Density-matrix bounds for singlet dichlorocarbene (CCl₂) as Cl1–C–Cl2 bends, (10e, 8o)

The model geometry, chosen for the singlet, is C2v, with these bond lengths in Å: each C–Cl 1.72. Angle: Cl1–C–Cl2 109°. From there the angle Cl1–C–Cl2 is set to θ = 90°, 105°, 120°, 135°, 150°, 165° and 180°. At each point H is the Coulomb Hamiltonian of 10 electrons in the 8 natural orbitals of a ¹A₁ CASSCF/cc-pVDZ solution, with 15 inner orbitals (7 a₁, 1 a₂, 1 b₁, 6 b₂) kept full. This finite model is defined by its integrals in double precision, and its lower bounds say nothing about the continuum.

Orbitals at 105° (C2v labels; main atomic weights):
1 (a₂): nonbonding π; Cl 3p 100%
2 (b₁): π(C–Cl); Cl 3p 81%, C 2p 19%
3 (a₁): σ(C–Cl); Cl 3p 51%, C 2s 39%
4 (b₂): σ(C–Cl); Cl 3p 65%, C 2p 33%
5 (a₁): on C; C 2p 51%, C 2s 38%
6 (b₁): π*(C–Cl); C 2p 80%, Cl 3p 19%
7 (a₁): σ*(C–Cl); Cl 3p 38%, C 2p 35%
8 (b₂): σ*(C–Cl); C 2p 57%, Cl 3p 32%

E(θ) is H's lowest singlet eigenvalue, in millihartree (mEh) from −956.759 hartree. The correlation energy will mean its depth below the restricted Hartree–Fock solution of H that is reached from Φ, the closed-shell determinant of these orbitals with most weight in that state. How do the lower bounds hold up along this path, and do MP2 or coupled cluster fall below them?

Energy bounds are rounded outwards (lower ones down, upper ones up), and MP2, CCSD and CCSD(T) energies towards E. The bounds' gaps, and the percentages that follow, come from the printed numbers.

⟨H⟩ is linear in the one- and two-electron density matrices (the moments), so its minimum under conditions that every state obeys is a lower bound, here certified in interval arithmetic. The minimizing moments are called the optimum. With annihilators a, occupations n = a†a and their total N, ⟨B†B⟩ ≥ 0 for any linear combination B of monomials aa (D), a†a† (Q) or a†a (G). For aaa (T1) or a†aa (T2), the three-electron terms cancel in ⟨B†B + BB†⟩ ≥ 0. The moments are spin-invariant, and obey the sum rules ⟨X(N − 10)⟩ = ⟨XS_z⟩ = 0 for X = 1 or a†a.

Full CI gives the trial state Ψ (¹A₁), which is numerically exact, so the gaps below are the lower bounds' own slack.
θ | natural occupations | weight of Φ | correlation energy | E ≤
90° | 1.99 1.98 1.98 1.97 1.94 0.07 0.04 0.03 | 0.93 | 80.9 | −48.783
105° | 1.99 1.98 1.98 1.97 1.94 0.08 0.04 0.04 | 0.93 | 80.4 | −82.062
120° | 1.99 1.98 1.97 1.97 1.93 0.09 0.04 0.03 | 0.92 | 81.0 | −78.205
135° | 1.99 1.98 1.97 1.97 1.91 0.10 0.04 0.03 | 0.91 | 82.9 | −54.509
150° | 1.99 1.98 1.97 1.97 1.88 0.13 0.05 0.03 | 0.90 | 85.8 | −18.169
165° | 1.99 1.98 1.96 1.96 1.83 0.18 0.07 0.03 | 0.87 | 87.1 | 24.697
180° | 1.99 1.98 1.98 1.97 1.83 0.14 0.11 0.02 | 0.87 | 76.7 | 53.802

Lower bounds, with each gap as a share of the correlation energy:
θ | DQ | DQG | DQG+T1 | DQG+T1+T2
90° | −334 (353%) | −57.24 (10%) | −53.46 (5.8%) | −49.195 (0.51%)
105° | −356 (341%) | −90.63 (11%) | −86.82 (5.9%) | −82.473 (0.51%)
120° | −349 (334%) | −87.11 (11%) | −83.14 (6.1%) | −78.630 (0.52%)
135° | −328 (330%) | −64.07 (12%) | −59.79 (6.4%) | −54.973 (0.56%)
150° | −300 (328%) | −28.89 (12%) | −24.09 (6.9%) | −18.714 (0.64%)
165° | −267 (335%) | 12.09 (14%) | 17.68 (8.1%) | 23.988 (0.81%)
180° | −230 (370%) | 37.57 (21%) | 43.25 (14%) | 52.704 (1.4%)
mean seconds | 0.09 | 0.2 | 0.4 | 2.3

Next is the DQG optimum, uncertified. An eigenvalue is the least value of a condition's mean square over B with coefficients of norm 1 (– if above −10⁻⁵). At 180° another singlet is so close that the optimum may resemble a mixture of states.
θ | DQG gap | largest difference from Ψ's occupations | T1 eigenvalue | T2 eigenvalue | gap closed by T1
90° | 8.457 | 0.022 | −0.0067 | −0.011 | 45%
105° | 8.568 | 0.024 | −0.0071 | −0.011 | 44%
120° | 8.905 | 0.026 | −0.0080 | −0.011 | 45%
135° | 9.561 | 0.029 | −0.0092 | −0.011 | 45%
150° | 10.721 | 0.035 | −0.0096 | −0.013 | 45%
165° | 12.607 | 0.034 | −0.011 | −0.017 | 44%
180° | 16.232 | 0.083 | −0.017 | −0.034 | 35%

At 105°, Ψ has the leading weights |22222000⟩ 0.928, |22220200⟩ 0.020, |21212101⟩ 0.0062 (digits are occupations of that point's natural orbitals, in order). The DQG optimum violates T1, for example on orbitals 3, 4 [σ(C–Cl)], 5 [on C] and 7, 8 [σ*(C–Cl)]. Take B₁ = a₈↑a₅↑a₃↑ and B₂ = a₇↑a₄↑a₃↑ (braces are anticommutators).
rounded mean of | Ψ | DQG
{B₁†, B₁} = n₃↑n₅↑n₈↑ + (1−n₃↑)(1−n₅↑)(1−n₈↑) = 1 − n₃↑ − n₅↑ − n₈↑ + n₃↑n₅↑ + n₃↑n₈↑ + n₅↑n₈↑ | 0.0109 | 0.0094
{B₂†, B₂} = n₃↑n₄↑n₇↑ + (1−n₃↑)(1−n₄↑)(1−n₇↑) | 0.0055 | 0.0037
{B₁†, B₂} = [n₃↑ + (1−n₃↑)]a†₅↑a†₈↑a₇↑a₄↑ = a†₅↑a†₈↑a₇↑a₄↑ | −0.0072 | −0.0085
In the last column the cross term's size exceeds the Cauchy–Schwarz limit √(0.0094×0.0037) = 0.0059. For B = B₁ + B₂, ⟨B†B + BB†⟩ = 0.0094 + 0.0037 − 2×0.0085 = −0.0039, against 0.0020 in Ψ. Alone, this 2×2 block gives E ≥ −90.29, closing 4.0% of the gap.

That optimum also violates T2, for example on orbitals 4 [σ(C–Cl)], 5 [on C] and 7, 8 [σ*(C–Cl)]. Take B₁ = a†₇↓a₇↑a₄↑ and B₂ = a†₇↓a₈↑a₅↑.
rounded mean of | Ψ | DQG
{B₁†, B₁} = n₄↑n₇↑(1−n₇↓) + (1−n₄↑)(1−n₇↑)n₇↓ = n₇↓ + n₄↑n₇↑ − n₄↑n₇↓ − n₇↑n₇↓ | 0.0099 | 0.0088
{B₂†, B₂} = n₅↑(1−n₇↓)n₈↑ + (1−n₅↑)n₇↓(1−n₈↑) | 0.0107 | 0.0042
{B₁†, B₂} = [(1−n₇↓) + n₇↓]a†₄↑a†₇↑a₈↑a₅↑ = a†₄↑a†₇↑a₈↑a₅↑ | −0.0072 | −0.0085
In the last column the cross term's size exceeds the Cauchy–Schwarz limit √(0.0088×0.0042) = 0.0061. For B = B₁ + B₂, ⟨B†B + BB†⟩ = 0.0088 + 0.0042 − 2×0.0085 = −0.0040, against 0.0062 in Ψ. Alone, this 2×2 block gives E ≥ −90.51, closing 1.4% of the gap.

At 180°, where the DQG gap is largest in mEh, Ψ has the leading weights |22222000⟩ 0.871, |22220200⟩ 0.046, |22220020⟩ 0.035. The DQG optimum violates T2, for example on orbitals 5 [C 2pπ], 6 [σ*(C–Cl)] and 7 [π*(C–Cl)]. Take B₁ = a†₅↓a₇↑a₆↑ and B₂ = a†₆↓a₇↑a₅↑.
rounded mean of | Ψ | DQG
{B₁†, B₁} = (1−n₅↓)n₆↑n₇↑ + n₅↓(1−n₆↑)(1−n₇↑) = n₅↓ − n₅↓n₆↑ − n₅↓n₇↑ + n₆↑n₇↑ | 0.887 | 0.849
{B₂†, B₂} = n₅↑(1−n₆↓)n₇↑ + (1−n₅↑)n₆↓(1−n₇↑) | 0.058 | 0.076
{B₁†, B₂} = −[n₇↑ + (1−n₇↑)]a†₆↑a†₆↓a₅↓a₅↑ = −a†₆↑a†₆↓a₅↓a₅↑ | 0.203 | 0.271
In the last column the cross term's size exceeds the Cauchy–Schwarz limit √(0.849×0.076) = 0.254. For B = B₁ − 3B₂, ⟨B†B + BB†⟩ = 0.849 + 9×0.076 − 6×0.271 = −0.093, against 0.191 in Ψ. Alone, this 2×2 block gives E ≥ 37.68, closing 0.7% of the gap.

That optimum also violates T1, for example on orbitals 3 [σ(C–Cl)], 5 [C 2pπ] and 6 [σ*(C–Cl)]. Take B₁ = a₅↓a₅↑a₃↑ and B₂ = a₆↓a₆↑a₃↑.
rounded mean of | Ψ | DQG
{B₁†, B₁} = n₃↑n₅↑n₅↓ + (1−n₃↑)(1−n₅↑)(1−n₅↓) = 1 − n₃↑ − n₅↑ − n₅↓ + n₃↑n₅↑ + n₃↑n₅↓ + n₅↑n₅↓ | 0.902 | 0.857
{B₂†, B₂} = n₃↑n₆↑n₆↓ + (1−n₃↑)(1−n₆↑)(1−n₆↓) | 0.057 | 0.079
{B₁†, B₂} = [n₃↑ + (1−n₃↑)]a†₅↑a†₅↓a₆↓a₆↑ = a†₅↑a†₅↓a₆↓a₆↑ | −0.203 | −0.271
In the last column the cross term's size exceeds the Cauchy–Schwarz limit √(0.857×0.079) = 0.260. For B = B₁ + 3B₂, ⟨B†B + BB†⟩ = 0.857 + 9×0.079 − 6×0.271 = −0.058, against 0.197 in Ψ. Alone, this 2×2 block gives E ≥ 37.66, closing 0.6% of the gap.

MP2, CCSD (iterated from the CISD amplitudes) and CCSD(T) are floating-point values for the same H, on the restricted Hartree–Fock solution that Φ relaxes to.
θ | HOMO–LUMO gap (hartree) | MP2 | CCSD | CCSD(T)
90° | 0.55 | −27.8 | −45.9 | −48.09
105° | 0.54 | −60.6 | −79.3 | −81.39
120° | 0.51 | −55.6 | −75.6 | −77.55
135° | 0.48 | −30.2 | −52.0 | −53.84
150° | 0.45 | 8.6 | −15.8 | −17.47
165° | 0.42 | 53.9 | 26.9 | 25.43
180° | 0.40 | 80.5 | 58.3 | 56.1
All the values shown lie above the upper bounds, and so above E.

One point's lower bound and another's upper bound enclose E(180°) − E(105°), which the trial energies put at 135.864.
conditions | at least | at most | width over that
DQG | 37.57 − (−82.062) = 119.632 | 53.802 − (−90.63) = 144.432 | 18%
DQG+T1 | 43.25 − (−82.062) = 125.312 | 53.802 − (−86.82) = 140.622 | 11%
DQG+T1+T2 | 52.704 − (−82.062) = 134.766 | 53.802 − (−82.473) = 136.275 | 1.1%
DQG+T1+T2 proves that 105° is the lowest of these points in this orbital space, whereas DQG+T1 cannot rule out 120°.